Seven quantum particles joined as a network of 11 bonds: bounds from springs

Seven distinguishable particles of mass 1, except that numbers 4 and 5 have mass 10, move in the two-dimensional continuum at zero total momentum. They are bonded along 14, 15, 23, 24, 25, 26, 27, 36, 37, 45, 67, and H = Σpᵢ²/2mᵢ + Σ_bonds v(r), with ħ = 1. Bound the ground-state energy E for v = −1/r and v = r^(3/2).

Bounds are rounded outwards (lower ones down, upper ones up), and the constants in their formulas in the safe direction; error margins can move even an exact value by one in its last digit. Percentages come from the printed numbers.

If the kinetic energy is at least Σap², with each p conjugate to its bond, then E is at least the sum of the lowest levels e(a) of ap² + v. The naive split divides each particle's 1/2m equally among its bonds. Any springs kr²/2 on the bonds give a split that wastes nothing: if their ground state has ⟨r²⟩ = D on a bond, then a = kD²/2 and p = Σₗ⟨rₗ·r⟩pₗ/⟨r²⟩ (optimized Hall–Post). In the tables D, a and e are rounded down in turn, and sums count each bond of a row. For k = 1 the normal modes' z = ω² solve (5z − 2)(z − 4)²(5z³ − 41z² + 76z − 25) = 0, and are 0.400, 0.419, 2.10, 4, 4, 5.68, so Σω = ΣD ≈ 9.11.
bonds | naive a | D | a
14, 15 | 1/4 + 1/60 = 4/15 | 0.803321 | 0.322662
23, 26, 27 | 1/10 + 1/6 = 4/15 | 0.943147 | 0.444763
24, 25 | 1/10 + 1/60 = 7/60 | 0.680159 | 0.231308
36, 37, 67 | 1/6 + 1/6 = 1/3 | 0.999999 | 0.499999
45 | 1/60 + 1/60 = 1/30 | 0.316227 | 0.049999

For v = −1/r, scaling gives e(a) = −1/a. The best springs obey k ∝ 1/D^(3/2), solved by iteration (0.06 s) and rounded.
bond | naive e | e at k = 1 | tuned k | D | a | e
14 (×2) | −3.750 | −3.100 | 0.04 | 3.7303 | 0.2783 | −3.594
23 (×3) | −3.750 | −2.249 | 0.012 | 8.3006 | 0.4133 | −2.420
24 (×2) | −8.572 | −4.324 | 0.059 | 2.8825 | 0.2451 | −4.080
36 (×3) | −3.000 | −2.001 | 0.0089 | 10.1665 | 0.4599 | −2.175
45 | −30.000 | −20.001 | 1 | 0.4365 | 0.0952 | −10.505
Summing over bonds gives E ≥ −74.894 (naive), −47.599 (k = 1) and −39.638 (tuned k). Parabolas α + 145 kr²/2 that touch v lie above it, so envelope theory gives Σα + Σω ≤ −29.717 + 1.646 × √145, and E ≤ −9.896. A Gaussian with variances sD has ⟨H⟩ ≤ 0.41135/s − 7.1553/√s, so E ≤ −31.116 at s = 0.0132. Write it as exp(−ρ²/4s). Any function of this hyperradius ρ sees at most −0.13712∇² − 23.198/ρ in 12 dimensions, the operator that reproduces those terms, so E ≤ −32.435.
Thus −39.638 ≤ E ≤ −32.435. Relative to the best upper bound, the three splits fall short by 131%, 47% and 22%, and the envelope misses by 69%. Tuning the springs closes 52% of the gap left at k = 1.

For v = r^(3/2), scaling gives e(a) ≥ 1.88446 a^(3/7). The best springs obey k ∝ 1/D^(1/4), solved by iteration (0.08 s) and rounded.
bond | naive e | e at k = 1 | tuned k | D | a | e
14 (×2) | 1.069 | 1.16051 | 0.78 | 0.903393 | 0.318286 | 1.15374
23 (×3) | 1.069 | 1.33163 | 0.74 | 1.093990 | 0.442821 | 1.32913
24 (×2) | 0.750 | 1.00622 | 0.82 | 0.753222 | 0.232610 | 1.00865
36 (×3) | 1.176 | 1.40014 | 0.73 | 1.168412 | 0.498293 | 1.39809
45 | 0.438 | 0.52191 | 1 | 0.333333 | 0.055555 | 0.54602
Summing over bonds gives E ≥ 10.811 (naive), 13.05068 (k = 1) and 13.05246 (tuned k). Parabolas α + 2.18 kr²/2 that touch v lie above it, so envelope theory gives Σα + Σω ≤ 1.952 + 7.966 × √2.18, and E ≤ 13.714. A Gaussian with variances sD has ⟨H⟩ ≤ 1.99135/s + 16.2135 s^(3/4), so E ≤ 13.067 at s = 0.356. Functions of its hyperradius see at most −0.663784∇² + 2.55375 ρ^(3/2) in 12 dimensions, so E ≤ 13.063.
Thus 13.05246 ≤ E ≤ 13.063. Relative to the best upper bound, the three splits fall short by 17%, 0.094% and 0.081%, and the envelope misses by 5.0%. Tuning the springs closes 14% of the gap left at k = 1.